Sums of squares for the gap of a qutrit chain with a matrix-product ground state

On an infinite chain with the states |0⟩, |1⟩, |2⟩, Ω has amplitudes ⋯A(s₁)A(s₂)⋯, where
A(0) = [[0,0,2], [0,0,0], [0,0,0]]
A(1) = [[0,0,0], [1,0,0], [0,2,0]]
A(2) = [[1,0,0], [0,−2,0], [0,0,−1]]
In H = Σhᵢ, each h projects 3 adjacent sites on the kernel of their density matrix in Ω. Bound the bulk gap Δ.

All bounds are rounded outwards (lower ones down, upper ones up). The percentage width comes from the printed bounds.

The entries of A(s₁)A(s₂)A(s₃) give the 3-site states that occur in Ω:
(1,1): 4|011⟩ + |222⟩
(1,2): −8|012⟩ − 4|021⟩ + 4|201⟩
(1,3): 2|022⟩ − 2|202⟩ + 2|220⟩
(2,1): |122⟩ − 2|212⟩ + 4|221⟩
(2,2): 4|101⟩ − 8|222⟩
(2,3): −2|102⟩ + 2|120⟩ − 4|210⟩
(3,1): 2|112⟩ − 4|121⟩ − 2|211⟩
(3,2): 8|122⟩ + 4|212⟩ + 2|221⟩
(3,3): 4|110⟩ − |222⟩
They span 9 of 27 dimensions. Products of length 3 span all 3×3 matrices and 4 sites have exactly 9 zero-energy states. So on any longer stretch those differ only by their end indices, and Ω is the infinite chain's only one. The range of h, split into the parts P that it does not mix, is the orthogonal complement, spanned by these orthogonal vectors (squared norms in brackets):
P₁: φ₁ = |000⟩ (1); φ₂ = |001⟩ (1); φ₃ = |002⟩ (1); φ₄ = |010⟩ (1); φ₅ = |020⟩ (1); φ₆ = |100⟩ (1); φ₇ = |111⟩ (1); φ₈ = |200⟩ (1)
P₂: φ₉ = |011⟩ − 8|101⟩ − |110⟩ − 4|222⟩ (82)
P₃: φ₁₀ = |021⟩ + |201⟩ (2); φ₁₁ = |012⟩ − |021⟩ + |201⟩ (3)
P₄: φ₁₂ = |022⟩ + |202⟩ (2); φ₁₃ = |022⟩ − |202⟩ − 2|220⟩ (6)
P₅: φ₁₄ = |102⟩ + |120⟩ (2); φ₁₅ = |102⟩ − |120⟩ − |210⟩ (3)
P₆: φ₁₆ = |112⟩ + |211⟩ (2); φ₁₇ = |112⟩ + |121⟩ − |211⟩ (3)
P₇: φ₁₈ = 2|122⟩ − 3|212⟩ − 2|221⟩ (17)

The transfer map E(X) = ΣA(s)XA(s)ᵀ is [[1,0,4], [1,4,0], [0,4,1]] on X₁₁,X₂₂,X₃₃, [[−2,0], [2,2]] on X₁₂,X₂₃ (likewise transposed) and −1 on X₁₃ (likewise transposed). From (x + 2)²(x + 1)²(x − 2)²(x − 5)(x² − x + 4) = 0 its top eigenvalue is λ = 5, with left eigenvector L = diag(1, 4, 1) and right R = diag(1, 1, 1). The next in modulus is 2, so the correlation length is 1.09.

Upper bound. Superpose, with phases zˣ = e^(ikx), the states in which site x has B in place of A, where B(0) = 0, B(1) = 2e₂₂, B(2) = e₁₂ in matrix units eᵢⱼ. A term of H feels only the copies with B under it, and each φ with N ≠ 0 contributes:
φ | N = ⟨φ|BAA + zABA + z²AAB⟩ | tr(N†LNR)/‖φ‖²
φ₇ | 4ze₃₁ | 16
φ₉ | (−16+8z+4z²)e₁₂ − 4e₂₃ | 200/41 − (96/41) cos k − (64/41) cos 2k
φ₁₅ | −2e₁₃ | 4/3
φ₁₆ | (2−4z)e₂₁ + (−8z−2z²)e₃₂ | 74 − 16 cos k
φ₁₇ | (−2+5z)e₂₁ + (−8z−2z²)e₃₂ | 184/3 − 16 cos k
φ₁₈ | (1−2z)e₁₁ + (16−28z−8z²)e₂₂ | 4421/17 − (1796/17) cos k − (1024/17) cos 2k
The sum 417.6 − (97572/697) cos k − (43072/697) cos 2k, over λ³tr(LR) = 750, is the energy per site: 0.6611 at k = π. Copies 0,1,2,3 sites apart overlap by 17/30, −3/25, 6/125, −12/625, and the Fourier sum of all overlaps is the squared norm per site, 29/30. So Δ ≤ 0.684. The single mode Σₓe^(ikx)(Oₓ − ⟨O⟩)Ω with O = |1⟩⟨2| and k = 0 gives 0.891. Optimizing B on 1, 2, 3, 4 sites (18, 54, 162, 486 parameters, 2 s) gives Δ ≤ 0.684, 0.645, 0.544, 0.516 at k = 0, 0, π, π.

Lower bounds. Let εₘ be the least nonzero level of m consecutive terms with open ends. Terms more than 2 apart commute, so their products are ≥ 0, and ‖h‖ ≤ 1. Squaring the block and adding its translates, as Knabe did, then gives Δ ≥ (mεₘ − 2²)/(m − 2), which no length below makes positive. More flexibly, a semidefinite program makes Σᵢⱼhᵢhⱼ/(m − |i − j|) − γΣhᵢ/m + Y⊗1 − 1⊗Y ≥ 0 on the block, where Y acts on the excited states of m − 1 terms, within each class of strings that they connect. Over all translates Y cancels and only distant products are missing, so H² ≥ γH and Δ ≥ γ.
m | largest matrix | εₘ ≥ | unknowns in Y | γ | seconds
3 | 31 | 0.1363 | 218 | fails (≈ −0.30) | 0.2
4 | 90 | 0.1966 | 2115 | 0.144 | 4
5 | 252 | 0.2394 | – | not run | 0.3

What mattered at m = 4. Each version of that inequality is limited by a worst block state (uncertified), whose products at distance 0, 1, … add up to about the best γ, in units of its energy.
version | % of its energy in the leading parts of h | products by distance | γ
Y = 0 | P₂: 48, P₁: 19, P₃: 15, P₅: 15, the rest: 3 | 1.000, −0.431, −0.967, 0.112 | none
no products beyond distance 2 | P₂: 36, P₃: 18, P₅: 18, P₄: 14, the rest: 14 | 1.000, −0.262, −0.834 | none
full | P₂: 43, P₃: 17, P₅: 17, P₁: 12, the rest: 11 | 1.000, −0.229, −0.795, 0.168 | 0.144
The best trial state puts 13, 28, 22, 12, 22, <1, 3% of its energy in P₁, P₂, P₃, P₄, P₅, P₆, P₇.

So 0.144 ≤ Δ ≤ 0.516, a width of 72% of the upper bound. A ring of 9 sites has gap 0.560 (uncertified), but these bounds are for the infinite chain.